The saturation field of the extended Hubbard model on the chain

Spin-½ electrons move on an infinite one-dimensional lattice. The bonds are j–(j+1). Each site has two bonds.

  H = Σ_bonds [−t T_ij + V q_i q_j] + Σ_sites (U/2) q_i²,

with T_ij = Σ_σ (c†_iσ c_jσ + h.c.) and q_i = n_i − 1. Here t = 1, V = 0.5 and U = 4. There is n = 1 electron per site. A field adds −ω times the total Sᶻ. What is the least ω = ω_c at which the state with all spins up is a ground state?

Bounds are rounded outwards (lower ones down, upper ones up), and Lanczos's values of Δ up. Percentages come from the printed bounds.

A lower bound on ω_c. The polarized state cannot hop, and is an eigenstate of H with energy 0 per site. If one flipped spin changes H by Δ, a dilute gas of them wins for ω < −Δ. Apply S⁻_i, summed over the cells R with phase exp(ikR) at k = π. Lanczos's recursion from this state has the diagonal elements 0, 3.5, 4, 4, 4 and squared couplings 8, 4, 4, 4. Two vectors give Δ = 1.75 − √(3.0625 + 8) ≤ −1.5760, and further ones −1.7545, −1.7801 and −1.7841.
A larger basis has every configuration, up to translation, that H reaches in a few steps from a flip within one site. With 25 of them, the lowest Δ is about 0.000 at k = 0, −0.150 at π/6, −0.527 at π/3, −0.988 at π/2, −1.403 at 2π/3, −1.686 at 5π/6 and −1.785 at π. At k = π the proved bounds are:
steps | configurations | ω_c is at least
1 | 3 | 1.5760
2 | 5 | 1.7545
3 | 7 | 1.7801
4 | 9 | 1.7841
6 | 13 | 1.7848
9 | 19 | 1.7849
Going on to 25 configurations adds nothing at this precision.
The flip can also fall apart. A hole at k = π changes H by at most 0.0000, and a distant down electron at k = 0 by at most 0.0000, which together prove nothing.

An upper bound. Spread the terms of one cell of H − ωSᶻ over equivalent places in a cluster operator h. The whole is then a positive sum of symmetric copies of h, so if all spins up is lowest in each, it is an exact ground state. The table has the least ω for which this was proved, with each type of term's total shared equally and with the shares optimized.
row | sites | bonds | equal weights | optimized | excess over 1.7849 | seconds
(a) | 0 1 | 1 | 2.773 | 2.773 | 55% | <0.1
(b) | 0 1 2 | 2 | 2.608 | 2.177 | 22% | <0.1
(c) | 0 1 2 3 | 3 | 2.468 | 1.950 | 9.2% | 0.1
(d) | 0 1 2 3 4 | 4 | 2.358 | 1.854 | 3.9% | 0.3
(e) | 0 1 2 3 4 5 | 5 | 2.275 | 1.814 | 1.6% | 0.8
(f) | 0 1 2 3 4 5 6 | 6 | 2.211 | 1.797 | 0.68% | 3

Row (a), with sites numbered from 1 as listed, has bonds 12. At ω = 2.78, take
  h = −T_12 + 2(q_1² + q_2²)/2 + 0.5 q_1 q_2 − 2.78(Sᶻ_1 + Sᶻ_2)/2.
All spins up has −1.39. With Sᶻ lower by ½, 1, 3/2, … the lowest levels exceed that by about 0.70, 0.004, 2.09, 2.78. So ω_c ≤ 2.78. The table's 2.773 has a separate certificate, not shown, with less rounded coefficients.

Row (b) has bonds 12 23. At ω = 2.18, take
  h = −(T_12 + T_23)/2 + 0.456(q_1² + q_3²)/2 + 1.544 q_2² + 0.5(q_1 q_2 + q_2 q_3)/2 − 1.091(Sᶻ_1 + Sᶻ_3)/2 − 1.089 Sᶻ_2.
All spins up has −1.09. The levels exceed that by about 0.23, 0.001, 0.38, 0.49, 1.78, 2.18. So ω_c ≤ 2.18. The table's 2.177 has a separate certificate.

Row (d) has bonds 12 23 34 45. At ω = 1.86, take
  h = −0.397(T_12 + T_45)/2 − 0.603(T_23 + T_34)/2 + 0.022(q_1² + q_5²)/2 + 1.095(q_2² + q_4²)/2 + 0.883 q_3² − 0.26(q_1 q_2 + q_4 q_5)/2 + 0.76(q_2 q_3 + q_3 q_4)/2 − 0.37(Sᶻ_1 + Sᶻ_5)/2 − 0.929(Sᶻ_2 + Sᶻ_4)/2 − 0.561 Sᶻ_3.
All spins up has −0.93. The levels exceed that by about 0.04, 0.001, 0.04, 0.06, 0.21, 0.31, 0.71, 0.90, 1.65, 1.86. So ω_c ≤ 1.86. The table's 1.854 has a separate certificate.

Row (e) has bonds 12 23 34 45 56. At ω = 1.82, take
  h = −0.287(T_12 + T_56)/2 − 0.381(T_23 + T_45)/2 − 0.332 T_34 − 0.001(q_1² + q_6²)/2 + 0.666(q_2² + q_5²)/2 + 1.335(q_3² + q_4²)/2 − 0.341(q_1 q_2 + q_5 q_6)/2 + 0.667(q_2 q_3 + q_4 q_5)/2 + 0.174 q_3 q_4 − 0.263(Sᶻ_1 + Sᶻ_6)/2 − 0.608(Sᶻ_2 + Sᶻ_5)/2 − 0.949(Sᶻ_3 + Sᶻ_4)/2.
All spins up has −0.91. The levels exceed that by about 0.01, 0.001, 0.02, 0.03, 0.10, 0.15, 0.35, 0.48, 0.80, 0.95, 1.65, 1.82. So ω_c ≤ 1.82. The table's 1.814 has a separate certificate.

Row (f) is best, and equal weights reach only 2.211. Result: 1.7849 ≤ ω_c ≤ 1.797. So no larger complex can lie more than 0.0121 per flip below the best of the trial states. The upper bound comes from row (f), by a separate certificate that is not shown.